The ground-state spin of Mn₁₀ as a 10-site fragment of the face-centred cubic lattice

All 10 sites are Mn²⁺ (s = 5/2). H = Σ J Sᵢ·Sⱼ over 13 bonds (model values, cm⁻¹):
J = 1 on 1–2, 2–3, 2–5, 3–5, 4–5, 4–6, 5–6, 5–7, 6–7, 6–8, 6–9, 8–9, 9–10
Without diagonalizing, which total spin from 0 to 25 has the least energy E(S)? M is the total Sᶻ.

Bounds are rounded outwards (lower ones down, upper ones up). Differences and the percentage come from the printed bounds.

Lieb–Mattis fails on the loop 2–3–5–2, with its 3 antiferromagnetic bonds. A best collinear state turns 2, 5, 6, 9 down and frustrates 2–5, 5–6, 6–9, for an energy −81.25 + 2×18.75 = −43.75 and |M| = 5. Others tie with it at |M| = 0.

S(A) sums the spins on the sites A, and a ⊗ b → c gives the sizes of two spins and of their sum. In a coupled state Sᵢ acts as gᵢS(A) (projection theorem), with g = 1 at first. Joining A to B adds the energy K times the product S(A)·S(B), where K = Σ J gᵢgⱼ over the bonds between them:
  Align S(4,7) to 5: g = 1/2.
  Align S(8,10) to 5: g = 1/2.
  S(8,10) with S₉, 5 ⊗ 5/2 → 5/2: product (8.75 − 30 − 8.75)/2 = −15, K = 2×1×(1/2) = 1, energy −15; g scales by (30 − 15)/8.75 = 12/7 and −5/7.
  S₂ with S(8,9,10), 5/2 ⊗ 5/2 → 5: product (30 − 8.75 − 8.75)/2 = 6.25, K = 0, energy 0; g scales by 1/2 and 1/2.
  S(4,7) with S₆, 5 ⊗ 5/2 → 5/2: product (8.75 − 30 − 8.75)/2 = −15, K = 2×1×(1/2) = 1, energy −15; g scales by (30 − 15)/8.75 = 12/7 and −5/7.
  S₁ with S(2,8,9,10), 5/2 ⊗ 5 → 5/2: product (8.75 − 8.75 − 30)/2 = −15, K = 1×(1/2) = 0.5, energy −7.5; g scales by (8.75 − 15)/8.75 = −5/7 and 12/7.
  S(1,2,8,9,10) with S₃, 5/2 ⊗ 5/2 → 2: product (6 − 8.75 − 8.75)/2 = −5.75, K = 1×(6/7) = 6/7, energy −69/14; g scales by 1/2 and 1/2.
  S(1,2,3,8,9,10) with S(4,6,7), 2 ⊗ 5/2 → 9/2: product (24.75 − 6 − 8.75)/2 = 5, K = 1×(−5/7)×(18/49) + 1×(−5/7)×(−15/49) = −15/343, energy −75/343; g scales by (6 + 5)/24.75 = 4/9 and 5/9.
  S(1,2,3,4,6…10) with S₅, 9/2 ⊗ 5/2 → 2: product (6 − 24.75 − 8.75)/2 = −13.75, K = 1×(4/21) + 1×(2/9) + 2×1×(10/21) + 1×(−25/63) = 61/63, energy −3355/252.
So min E ≤ −2×15 − 7.5 − 69/14 − 75/343 − 3355/252 < −55.960, with S = 2. A matrix-product state certifies E(5) ≤ −59.624. Any sector with a lower bound above that is out.

Split H − 4.5M into solvable pieces, whose minima add up to a lower bound. M′ is a piece's own M:
  S₁·S₂ − 3M′ is least at 5/2 ⊗ 5/2 → 2: −5.75 − 3×2 = −11.75; likewise S₉·S₁₀
  0.5 S₅·S(4,7) − 2M′ is least at 5/2 ⊗ 5 → 7/2: 0.5×(−11.5) − 2×(7/2) = −12.75; likewise S₆·S(4,7)
  0.5 S(2,3,5)² − 1.5M′ is least at spin 1/2: 0.5×0.75 − 1.5×(1/2) = −0.375; likewise S(6,8,9)²
  0.25 S(4,5,6)² − 0.5M′ is least at spin 1/2: 0.25×0.75 − 0.5×(1/2) = −0.0625; likewise S(5,6,7)²
Bonds in several pieces get their full J: 2×0.5 = 1 on 4–5, 5–6 (and bonds equivalent by symmetry). The pieces' fields total 3 on 1, 10; 3 + 1.5 = 4.5 on 2, 9; 1.5 on 3, 8; 2×2 + 0.5 = 4.5 on 4, 7; 2 + 1.5 + 2×0.5 = 4.5 on 5, 6. The field missing on single spins costs at most 2×1.5×(5/2) + 2×3×(5/2) = 22.5. Subtract the squares' s(s+1) terms, 39.375. The sum is −2×11.75 − 2×12.75 − 2×0.375 − 2×0.0625 − 22.5 − 39.375 = −111.75, so at M = S, E(S) ≥ −111.75 + 4.5S. That reaches −59.624 at S ≈ 11.58, and excludes S ≥ 12.

A moment bound minimizes ⟨H⟩ requiring only ⟨O†O⟩ ≥ 0 for spin polynomials O of a given degree (at degree 3, scalars and vectors on connected sites), and that S² acts as S(S+1) in the moments used. Optimality adds two facts about a sector's lowest state: ⟨[H, Sᵢ·Sⱼ×Sₖ]⟩ = 0, and ⟨[O, [H, O]]⟩ ≥ 0 for O = Σ c Sᵢ·Sⱼ. Certified bounds on E(S) (costs are for S = 5), with a dash where one wasn't run:
S | multiplets | degree 1 (21 moments, <0.1 s) ≥ | degree 2 (408, 0.2 s) ≥ | + optimality (408, 0.3 s) ≥ | + degree 3 (1258, 1 s) ≥ | trial ≤
0 | 70,146 | −69.676 | −59.856 | −59.726 | −59.224 | –
1 | 204,050 | −69.966 | −60.218 | −60.065 | −59.544 | –
2 | 319,725 | −70.000 | −60.464 | −60.277 | −59.721 | −59.493
3 | 407,925 | −70.001 | −60.615 | −60.403 | −59.812 | −59.556
4 | 463,155 | −70.001 | −60.693 | −60.467 | −59.847 | −59.564
5 | 484,155 | −70.001 | −60.698 | −60.458 | −59.821 | −59.624
6 | 473,670 | −69.936 | −60.260 | −60.070 | −59.445 | −59.152
7 | 437,590 | −69.498 | −59.209 | – | – | –
8 | 383,670 | −68.641 | −57.663 | – | – | –
9 | 320,166 | −67.371 | −55.604 | – | – | –
10 | 254,639 | −65.678 | −52.994 | – | – | –
11 | 193,095 | −63.405 | −49.793 | – | – | –
The spins not listed are already excluded.

Degree 1 removes none; degree 2 removes S = 7 to 11; optimality removes none; degree 3 removes S = 0, 1 and 6. E(5) is enclosed to 0.197 cm⁻¹ (0.33% of 59.624). The bounds don't decide among S = 2 to 5. The trial energy for S = 4 is 0.06 cm⁻¹ above that for 5, and E(4) is enclosed to 0.283.

Uncertified mean ⟨Sᶻᵢ⟩ at M = S = 5 in the last relaxation (trial state in brackets): 1.09 (1.07) on {1,10}, −0.88 (−0.86) on {2,9}, 2.09 (2.10) on {3,8}, 1.38 (1.42) on {4,7}, −1.19 (−1.24) on {5,6}. Over all sites they add up to M, apart from rounding.